From DQG towards DQG+T1+T2, one inequality at a time: AlN⁻, (9e, 8o)

The bond length is set to 1.71 Å. H is the Coulomb Hamiltonian of 9 electrons in the 8 natural orbitals of a ²A₁ CASSCF/cc-pVDZ solution, with 6 inner orbitals (4 a₁, 1 b₁, 1 b₂) kept full. This finite model is defined by its integrals in double precision, and its lower bounds say nothing about the continuum.

Orbitals (C2v labels; main atomic weights):
1 (a₁): mainly s (σ); N 2s 77%, Al 3s 11%
2 (a₁): σ; Al 3s 63%, N 2p 19%
3 (b₁), 4 (b₂): π; N 2p 69%, Al 3p 30%
5 (a₁): σ; N 2p 68%, Al 3p 18%
6 (b₁), 7 (b₂): π*; Al 3p 64%, N 2p 31%
8 (a₁): σ*; Al 3p 54%, Al 3s 15%

The determinant Φ with occupations |22221000⟩ and unpaired spins up lies at −296.2330 hartree. E is H's lowest doublet eigenvalue, in millihartree (mEh) from there, and −E will be called the correlation energy. Starting from the DQG lower bound, how much does each short violated inequality of type T1 or T2 buy?

Energy bounds are rounded outwards (lower ones down, upper ones up). The gaps and percentages that follow come from the printed numbers.

⟨H⟩ is linear in the one- and two-electron density matrices (the moments), so its minimum under conditions that every state obeys is a lower bound, here certified in interval arithmetic. The minimizing moments are called the optimum. With annihilators a, occupations n = a†a and their total N, ⟨B†B⟩ ≥ 0 for any linear combination B of monomials aa (D), a†a† (Q) or a†a (G). For aaa (T1) or a†aa (T2), the three-electron terms cancel in ⟨B†B + BB†⟩ ≥ 0. With S_z = S = 1/2, the sum rules are ⟨X(N↑ − 5)⟩ = ⟨X(N↓ − 4)⟩ = ⟨XS₊⟩ = 0 for X = 1 or a†a.

Full CI (616 ²A₁ functions) gives a state Ψ with the leading weights |22221000⟩ 0.876, |22111110⟩ 0.021, |22021200⟩ 0.018, |22201020⟩ 0.018, |21122100⟩ 0.012, |21212010⟩ 0.012 and occupations 1.985, 1.955, 1.907, 1.907, 1.023, 0.097, 0.097, 0.028. Another doublet lies only about 28 mEh higher, so an optimum may resemble a mixture of states more than Ψ. Ψ proves E ≤ −138.729 and is numerically exact, so a lower bound's gap to that is its own slack. DQG gives E ≥ −159.56, a gap of 15% of the correlation energy, and DQG+T1+T2 gives E ≥ −140.243 (1.1%, in 8.4 s). Each step below finds a few monomials that expose a violation in the last optimum, imposes the condition on all their combinations (a small block of its matrix), and minimizes again. Progress is given as a share of the way from DQG to DQG+T1+T2. Moments are uncertified, and those of the DQG optimum include the occupations 1.977, 1.931, 1.844, 1.844, 1.141, 0.113, 0.113, 0.039.

Step 1. The optimum violates T2 on orbitals 4 [π] and 6, 7 [π*]. For B = a†₆↑a₇↓a₄↓ (braces are anticommutators), {B†, B} = n₄↓(1−n₆↑)n₇↓ + (1−n₄↓)n₆↑(1−n₇↓) = n₆↑ − n₄↓n₆↑ + n₄↓n₇↓ − n₆↑n₇↓ has the mean 0.003 in Ψ, but −0.009 in that optimum. Then E ≥ −159.53, up by 0.03, and 0.2% of the way.

Step 2. The optimum violates T1 on orbitals 3 [π] and 6 [π*]. For B = a₆↓a₃↓a₃↑, {B†, B} = n₃↑n₃↓n₆↓ + (1−n₃↑)(1−n₃↓)(1−n₆↓) = 1 − n₃↑ − n₃↓ − n₆↓ + n₃↑n₃↓ + n₃↑n₆↓ + n₃↓n₆↓ has the mean 0.003 in Ψ, but −0.009 in that optimum. Then E ≥ −159.41, up by 0.12, and 0.8% of the way.

Step 3. The optimum violates T2 on orbitals 3 [π] and 6, 7 [π*]. For B = a†₇↑a₆↓a₃↓, {B†, B} = n₃↓n₆↓(1−n₇↑) + (1−n₃↓)(1−n₆↓)n₇↑ = n₇↑ + n₃↓n₆↓ − n₃↓n₇↑ − n₆↓n₇↑ has the mean 0.003 in Ψ, but −0.012 in that optimum. Then E ≥ −159.33, up by 0.08, and 1.2% of the way.

Step 4. The optimum violates T2 on orbitals 3, 4 [π] and 6, 7 [π*]. Take B₁ = a†₃↑a₄↓a₄↑ and B₂ = a†₆↑a₇↓a₄↑.
rounded mean of | Ψ | after step 3
{B₁†, B₁} = (1−n₃↑)n₄↑n₄↓ + n₃↑(1−n₄↑)(1−n₄↓) = n₃↑ − n₃↑n₄↑ − n₃↑n₄↓ + n₄↑n₄↓ | 0.050 | 0.060
{B₂†, B₂} = n₄↑(1−n₆↑)n₇↓ + (1−n₄↑)n₆↑(1−n₇↓) | 0.016 | −0.002
{B₁†, B₂} = [n₄↑ + (1−n₄↑)]a†₄↓a†₆↑a₇↓a₃↑ = a†₄↓a†₆↑a₇↓a₃↑ | 0.020 | 0.023
The last column's −0.002 for B₂ is already impossible, and the cross term makes it worse. For B = B₁ − 2B₂, ⟨B†B + BB†⟩ = 0.060 − 4×0.002 − 4×0.023 = −0.040, against 0.034 in Ψ. Then E ≥ −159.24, up by 0.09, and 1.7% of the way.

Step 5. The optimum violates T2 on orbitals 3, 4 [π] and 6, 7 [π*]. Take B₁ = a†₄↑a₃↓a₃↑ and B₂ = a†₇↑a₆↓a₃↑.
rounded mean of | Ψ | after step 4
{B₁†, B₁} = n₃↑n₃↓(1−n₄↑) + (1−n₃↑)(1−n₃↓)n₄↑ = n₄↑ + n₃↑n₃↓ − n₃↑n₄↑ − n₃↓n₄↑ | 0.050 | 0.060
{B₂†, B₂} = n₃↑n₆↓(1−n₇↑) + (1−n₃↑)(1−n₆↓)n₇↑ | 0.016 | 0.000
{B₁†, B₂} = [n₃↑ + (1−n₃↑)]a†₃↓a†₇↑a₆↓a₄↑ = a†₃↓a†₇↑a₆↓a₄↑ | 0.020 | 0.023
In the last column B₂ has a mean square of about zero, which by Cauchy–Schwarz leaves no room for such a cross term. For B = B₁ − 2B₂, ⟨B†B + BB†⟩ = 0.060 + 4×0.000 − 4×0.023 = −0.032, against 0.034 in Ψ. Then E ≥ −159.17, up by 0.07, and 2.0% of the way.

Step 6. The optimum violates T1 on orbitals 2, 5 [σ] and 8 [σ*]. For B = a₈↑a₅↓a₂↓, {B†, B} = n₂↓n₅↓n₈↑ + (1−n₂↓)(1−n₅↓)(1−n₈↑) = 1 − n₂↓ − n₅↓ − n₈↑ + n₂↓n₅↓ + n₂↓n₈↑ + n₅↓n₈↑ has the mean 0.006 in Ψ, but −0.005 in that optimum. Then E ≥ −159.15, up by 0.02, and 2.1% of the way.

Step 7. The optimum violates T2 on orbitals 3 [π] and 6, 7 [π*]. Take B₁ = a†₇↑a₆↓a₃↑ and B₂ = a†₇↓a₆↓a₃↓.
rounded mean of | Ψ | after step 6
{B₁†, B₁} = n₃↑n₆↓(1−n₇↑) + (1−n₃↑)(1−n₆↓)n₇↑ = n₇↑ + n₃↑n₆↓ − n₃↑n₇↑ − n₆↓n₇↑ | 0.016 | 0.009
{B₂†, B₂} = n₃↓n₆↓(1−n₇↓) + (1−n₃↓)(1−n₆↓)n₇↓ | 0.006 | −0.002
{B₁†, B₂} = −[n₆↓ + (1−n₆↓)]a†₃↑a†₇↓a₇↑a₃↓ = −a†₃↑a†₇↓a₇↑a₃↓ | −0.003 | −0.008
The last column's −0.002 for B₂ is already impossible, and the cross term makes it worse. For B = B₁ + B₂, ⟨B†B + BB†⟩ = 0.009 − 0.002 − 2×0.008 = −0.009, against 0.016 in Ψ. Then E ≥ −159.04, up by 0.11, and 2.7% of the way.

Step 8. The optimum violates T1 on orbitals 2 [σ], 3, 4 [π] and 6, 7 [π*]. Take B₁ = a₇↓a₃↓a₂↓ and B₂ = a₆↓a₄↓a₂↓.
rounded mean of | Ψ | after step 7
{B₁†, B₁} = n₂↓n₃↓n₇↓ + (1−n₂↓)(1−n₃↓)(1−n₇↓) = 1 − n₂↓ − n₃↓ − n₇↓ + n₂↓n₃↓ + n₂↓n₇↓ + n₃↓n₇↓ | 0.035 | 0.033
{B₂†, B₂} = n₂↓n₄↓n₆↓ + (1−n₂↓)(1−n₄↓)(1−n₆↓) | 0.035 | 0.031
{B₁†, B₂} = [n₂↓ + (1−n₂↓)]a†₃↓a†₇↓a₆↓a₄↓ = a†₃↓a†₇↓a₆↓a₄↓ | 0.031 | 0.036
In the last column the cross term's size exceeds the Cauchy–Schwarz limit √(0.033×0.031) = 0.032. For B = B₁ − B₂, ⟨B†B + BB†⟩ = 0.033 + 0.031 − 2×0.036 = −0.008, against 0.008 in Ψ. Then E ≥ −158.98, up by 0.06, and 3.0% of the way.

Some later steps, taken in the same way:
step | type | the block's lowest eigenvalue | E ≥ | of the way | gap over −E
10 | T2 | −0.0034 | −158.92 | 3.3% | 15%
15 | T1 | −0.0033 | −158.68 | 4.6% | 14%
20 | T2 | −0.0019 | −158.38 | 6.1% | 14%
30 | T2 | −0.0016 | −158.13 | 7.4% | 14%
40 | T1 | −0.0044 | −157.88 | 8.7% | 14%

At step 10, withdrawing the block of step 1, 2, 3, 4, 5, 6, 7 or 8 would cost 0.02, under 0.01, under 0.01, 0.08, 0.01, 0.01, 0.11 or 0.11 mEh. After step 40, the whole matrices still have an eigenvalue of −0.011 in T1 and −0.015 in T2.